A particle in a polyomino of 22 squares

· · · A · ·
· · · B C ·
D E F G H ·
I J K L M N
O P Q R S T
· · U V · ·

A to V are unit squares. Bound the lowest eigenvalue λ of the continuum −∇² in the lettered region, with ψ = 0 on its walls. How is the kinetic energy shared between the directions?

Bounds, including the ranges in percent, are rounded outwards (lower ones down, upper ones up). Gaps and those ranges come from the printed bounds.

Enlarging the region lowers λ, so the enclosing 6×6 box gives λ ≥ π²(1/36 + 1/36) ≥ 0.5483. Rounding it into a disc of the same area 22 also lowers it (Faber–Krahn), so λ ≥ 2.4048²π/22 ≥ 0.8258. Along a wall-to-wall chord of length ℓ, the kinetic energy is at least π²/ℓ² per unit probability. Summed over the axis-parallel chords through a point, 1/ℓ² is 1/36 + 1/36 = 1/18 in L and R; 1/36 + 1/25 = 61/900 in G; 1/36 + 1/16 = 13/144 in K, M, Q and S; 1/25 + 1/16 = 41/400 in F and H; 1/36 + 1/9 = 5/36 in I, J, O and P; 1/25 + 1/9 = 34/225 in D and E; and no less in A, B, C, N, T, U and V. So λ ≥ π²/18 ≥ 0.5483.

The inscribed 5×3 rectangle DEFGHIJKLMOPQRS gives λ ≤ 34π²/225 ≤ 1.492. A better trial state mixes the normalized ground states of four rectangles, each extended by zero: u₁ on DEFGHIJKLMOPQRS (5×3, level 1.492), u₂ on IJKLMNOPQRST (6×2, level 2.742), u₃ on BCGHLMRS (2×4, level 3.085) and u₄ on FGKLQRUV (2×4, level 3.085). Where they overlap, (∫uᵢuⱼ, ∫∇uᵢ·∇uⱼ) is (0.770, 1.06) for u₁u₂; (0.406, 0.411) for u₁u₃; (0.657, 0.665) for u₁u₄; (0.372, 0.332) for u₂u₃; (0.607, 0.542) for u₂u₄; (0.240, −0.533) for u₃u₄. These are rounded to the safe side, and ψ = 10u₁ + u₂ + 2u₃ + 3u₄ has ∫ψ² ≥ 193.07 and ∫|∇ψ|² ≤ 267.771, so λ ≤ 1.387.

Hersch's method gives each shared edge its own number p, and adds p∫ψ² over that edge to the energy on one side and −p∫ψ² on the other, which changes nothing in total. Each square then separates into intervals with these Robin coefficients at their ends (∞ at walls), and λ is at least the lowest square's level. The table gives each interval's two coefficients and its ground state, with rounded constants and coordinates measured within the square, and adds up the exact levels, each rounded down.

square | x ends: ground state | y ends: ground state | level ≥
A | (∞, ∞): sin(πx) | (−2.97, ∞): sinh(2.95(1−y)) | 9.869 − 8.726 = 1.143
B | (∞, 0.71): sin(1.92x) | (−1.64, 2.97): sinh(1.60(1−y) + 0.60) | 3.702 − 2.562 = 1.140
C | (−0.71, ∞): sin(0.906(1−x)) | (−0.89, ∞): sin(0.568(1−y)) | 0.821 + 0.322 = 1.143
D | (∞, −0.95): sin(0.385x) | (−0.65, ∞): sin(0.990(1−y)) | 0.148 + 0.979 = 1.127
E | (0.95, −0.36): sin(0.455x + 0.45) | (−0.67, ∞): sin(0.963(1−y)) | 0.206 + 0.927 = 1.133
F | (0.36, −0.35): sinh(0.340x + 1.8) | (−0.55, ∞): sin(1.11(1−y)) | −0.116 + 1.234 = 1.118
G | (0.35, 0.47): cos(0.874x − 0.38) | (−0.43, 1.64): sin(0.598(1−y) + 0.35) | 0.764 + 0.357 = 1.121
H | (−0.47, ∞): sin(1.20(1−x)) | (−0.64, 0.89): sinh(0.544(1−y) + 0.71) | 1.431 − 0.296 = 1.135
I | (∞, −1): x | (0.59, 0.65): cos(1.06y − 0.51) | 1.121
J | (1, −0.41): sin(0.388x + 0.37) | (0.4, 0.67): cos(0.984y − 0.39) | 0.150 + 0.968 = 1.118
K | (0.41, −0.01): cos(0.590x − 0.61) | (0.29, 0.55): cos(0.878y − 0.32) | 0.348 + 0.771 = 1.119
L | (0.01, 0.5): cos(0.662x − 0.015) | (0.3, 0.43): cos(0.827y − 0.35) | 0.438 + 0.684 = 1.122
M | (−0.5, 1.68): sin(0.493(1−x) + 0.29) | (0.34, 0.64): cos(0.943y − 0.35) | 0.242 + 0.888 = 1.130
N | (−1.68, ∞): sinh(1.53(1−x)) | (0.56, ∞): sin(1.86(1−y)) | −2.339 + 3.470 = 1.131
O | (∞, −1): x | (∞, −0.59): sin(1.06y) | 1.133
P | (1, −0.75): sinh(0.680x + 0.83) | (∞, −0.4): sin(1.26y) | −0.463 + 1.598 = 1.135
Q | (0.75, 0.01): cos(0.779x − 0.77) | (1.42, −0.29): sin(0.719y + 0.47) | 0.607 + 0.516 = 1.123
R | (−0.01, 0.83): cos(0.795x + 0.013) | (1.4, −0.3): sin(0.702y + 0.46) | 0.631 + 0.492 = 1.123
S | (−0.83, 1.03): sinh(0.785(1−x) + 1.0) | (∞, −0.34): sin(1.32y) | −0.616 + 1.738 = 1.122
T | (−1.03, ∞): sinh(0.301(1−x)) | (∞, −0.56): sin(1.10y) | −0.091 + 1.209 = 1.118
U | (∞, 0.02): sin(1.58x) | (∞, −1.42): sinh(1.17y) | 2.507 − 1.371 = 1.136
V | (−0.02, ∞): sin(1.56(1−x)) | (∞, −1.4): sinh(1.14y) | 2.427 − 1.301 = 1.126

Hence λ ≥ 1.118, set by F, J and T. Subdividing tightens this. Each row below uses the optimal p on its grid for the lower bound, and Rayleigh–Ritz with piecewise biquadratic functions for the upper one. Graded parts grow as 1:3:5:… from both ends.

parts per side | numbers p | functions | lower | upper | gap/upper | time
1 | 32 | 65 | 1.123 | 1.208 | 7.0% | 10 ms
2 equal | 152 | 305 | 1.156 | 1.199 | 3.6% | 20 ms
4 equal | 656 | 1313 | 1.175 | 1.196 | 1.8% | 70 ms
8 equal | 2720 | 5441 | 1.1854 | 1.1942 | 0.74% | 0.4 s
8 graded | 2720 | 5441 | 1.1888 | 1.1935 | 0.39% | 0.3 s
16 graded | 11072 | 22145 | 1.1920 | 1.1934 | 0.12% | 2.0 s

The certificate's 1.118 closes 79% of the gap between Faber–Krahn's 0.8258 and the upper bound 1.1934.

Let T be the ground state's kinetic energy along the x axis. Multiplying that term by t is the same as dividing lengths along the axis by √t, and the new level is at most 1.1934 + (t − 1)T.

t | lower | upper | hence
0.25 | 0.7528 | 0.7547 | T ≤ 0.588
0.64 | 1.0185 | 1.0207 | T ≤ 0.486
0.81 | 1.1044 | 1.1067 | T ≤ 0.469
1.21 | 1.2795 | 1.2819 | T ≥ 0.410
1.44 | 1.3706 | 1.3731 | T ≥ 0.402
4 | 2.2427 | 2.2456 | T ≥ 0.349

With 1.1920 ≤ λ ≤ 1.1934, T is 34% to 40% of λ along x (the best trial state has 36.6%).